XY square pyramid of five spins with a mode that reaches two spins

With Pauli matrices X, Y, Z, and no cut-off on the quanta, whose energy is the unit,
H = h + a†a + gV(a + a†), g = 0.8,
h = 0.25(X₁ + X₂ + X₃ + X₄ + X₅) − 0.5(X₁X₂ + Y₁Y₂ + X₁X₃ + Y₁Y₃ + X₁X₄ + Y₁Y₄ + X₁X₅ + Y₁Y₅ + X₂X₃ + Y₂Y₃ + X₂X₅ + Y₂Y₅ + X₃X₄ + Y₃Y₄ + X₄X₅ + Y₄Y₅),
V = Z₁ + Z₄.
Enclose the lowest energy E.

Bounds are rounded outwards (lower ones down, upper ones up). Gaps come from the printed numbers.

h has the lowest level −5.814. With |A|² = A†A, dropping |a + gV|² leaves h − 0.64V² ≥ −7.102, where
V² = 2 + 2Z₁Z₄.
The bound ignores the commutators
C = [h, V] = −0.5i(Y₁ + Y₄) − i(X₁Y₂ − Y₁X₂ + X₁Y₃ − Y₁X₃ + X₁Y₅ − Y₁X₅ − X₃Y₄ + Y₃X₄ + X₄Y₅ − Y₄X₅),
D = [V, C] = −X₁ − X₄ + 2(X₁X₂ + Y₁Y₂ + X₁X₃ + Y₁Y₃ + X₁X₅ + Y₁Y₅ + X₃X₄ + Y₃Y₄ + X₄X₅ + Y₄Y₅),
C†C = 10.5 − X₂ − 2(X₃ + X₅) − 2(Z₁Z₂ + Z₁Z₃ + Z₁Z₅ − X₂X₃ − Y₂Y₃ − X₂X₅ − Y₂Y₅ + Z₃Z₄ + Z₄Z₅) + 4(X₁X₄ + X₃X₅ + Y₃Y₅) + 4.5Y₁Y₄ + X₁Y₂Y₄ − Y₁X₂Y₄ + X₁Y₃Y₄ + Y₁Y₃X₄ + X₁Y₄Y₅ + Y₁X₄Y₅ − 2(Y₁X₃Y₄ + Y₁Y₄X₅) − 2(X₁Y₂X₃Y₄ − X₁Y₂Y₃X₄ − Y₁X₂X₃Y₄ + Y₁X₂Y₃X₄ − X₁Y₂X₄Y₅ + X₁Y₂Y₄X₅ + Y₁X₂X₄Y₅ − Y₁X₂Y₄X₅ + X₁X₃Y₄Y₅ + X₁Y₃Y₄X₅ + Y₁X₃X₄Y₅ + Y₁Y₃X₄X₅) + 4(X₁Y₃X₄Y₅ + Y₁X₃Y₄X₅).

Eigenstates have ⟨[H, Va]⟩ = ⟨(C − V)a − gV²⟩ = 0. Adding cg times this and its adjoint turns the square into |a + g(1 − c)V − gcC|², and leaves h − g²[(1 + c²)V² − c(1 − c)D + c²C†C]. Its lowest level, a lower bound on E for any c, is at least −6.736 at c = 0.05, −6.500 at 0.1, −6.397 at 0.15, −6.439 at 0.2 and −6.649 at 0.25 (near the best of eleven values tried, 20 ms in all). For c = 0.15 the operator is
h − 0.6544V² + 0.0816D − 0.0144C†C = −1.46 + 0.1684(X₁ + X₄) + 0.2644X₂ + 0.2788(X₃ + X₅) − 0.3368(X₁X₂ + Y₁Y₂ + X₁X₃ + Y₁Y₃ + X₁X₅ + Y₁Y₅ + X₃X₄ + Y₃Y₄ + X₄X₅ + Y₄Y₅) + 0.0288(Z₁Z₂ + Z₁Z₃ + Z₁Z₅ + Z₃Z₄ + Z₄Z₅) − 0.5576X₁X₄ − 0.5648Y₁Y₄ − 1.3088Z₁Z₄ − 0.5288(X₂X₃ + Y₂Y₃ + X₂X₅ + Y₂Y₅) − 0.0576(X₃X₅ + Y₃Y₅) − 0.0144(X₁Y₂Y₄ − Y₁X₂Y₄ + X₁Y₃Y₄ + Y₁Y₃X₄ + X₁Y₄Y₅ + Y₁X₄Y₅) + 0.0288(Y₁X₃Y₄ + Y₁Y₄X₅) + 0.0288(X₁Y₂X₃Y₄ − X₁Y₂Y₃X₄ − Y₁X₂X₃Y₄ + Y₁X₂Y₃X₄ − X₁Y₂X₄Y₅ + X₁Y₂Y₄X₅ + Y₁X₂X₄Y₅ − Y₁X₂Y₄X₅ + X₁X₃Y₄Y₅ + X₁Y₃Y₄X₅ + Y₁X₃X₄Y₅ + Y₁Y₃X₄X₅) − 0.0576(X₁Y₃X₄Y₅ + Y₁X₃Y₄X₅).

The adiabatic bound works with the coordinate q = (a + a†)/2 instead. The zero-point energy of an oscillator of frequency κ gives a†a ≥ (1 − κ²)q² − (1 − κ)/2, and what is left can be minimized at each q. The lowest level of h + 1.6qV is concave in q, so it lies above its chords, and its slope is at most 3.2 in size. At q = 0, ±0.25, …, ±2 it is at least −5.815, −5.891, −6.114, −6.465, −6.92, −7.455, −8.05, −8.69, −9.362. With κ = 0.2 the worst piece is −4.78 − 2.14q + 0.96q² − 0.4, at q ≈ 1.115, so E ≥ −6.373. A finer and wider grid gives −6.364 at κ = 0.2, and a coherent state at q = 1 gives E ≤ −5.919.

Ritz gives −6.039 with 1 quantum, −6.118 with 2, −6.177 with 4 and −6.190021 with 8. From below, E ≥ x if every 32×32 pivot Fₙ = h + n − x − (n + 1)g²VFₙ₊₁⁻¹V is positive, where a completed square shows Fₙ ≥ n/2 for large n. With that and Ritz at 24 quanta, E is in [−6.1901046, −6.1901045] (80 ms). Relative to the shift from h's level (≈ 0.376) the gaps are 243% (square), 55% (commutator) and 46% (adiabatic).

uncertified means | h | V² | D | C†C
lowest level at c = 0 | −5.57 | 2.39 | 13.43 | 23.17
at c = 0.15 | −5.52 | 2.41 | 12.98 | 24.41
Ritz state, with ⟨a†a⟩ ≈ 0.49 | −5.26 | 2.29 | 11.91 | 29.07

As g varies, with the lower bounds on the left:
g | square | commutator (c) | adiabatic (κ) | E | coherent state
0.2 | −5.881 | −5.840 (0.15) | −5.835 (0.96) | [−5.829, −5.828] | −5.814
0.4 | −6.091 | −5.923 (0.15) | −5.905 (0.82) | [−5.876, −5.875] | −5.814
0.6 | −6.478 | −6.086 (0.15) | −6.031 (0.6) | [−5.973, −5.972] | −5.814
0.8 | −7.102 | −6.397 (0.15) | −6.364 (0.2) | [−6.191, −6.190] | −5.919
1.2 | −9.337 | −8.458 (0.1) | −8.799 (0.05) | [−8.341, −8.340] | −8.310
1.6 | −13.172 | −12.590 (0.05) | −13.037 (0.05) | [−12.546, −12.545] | −12.536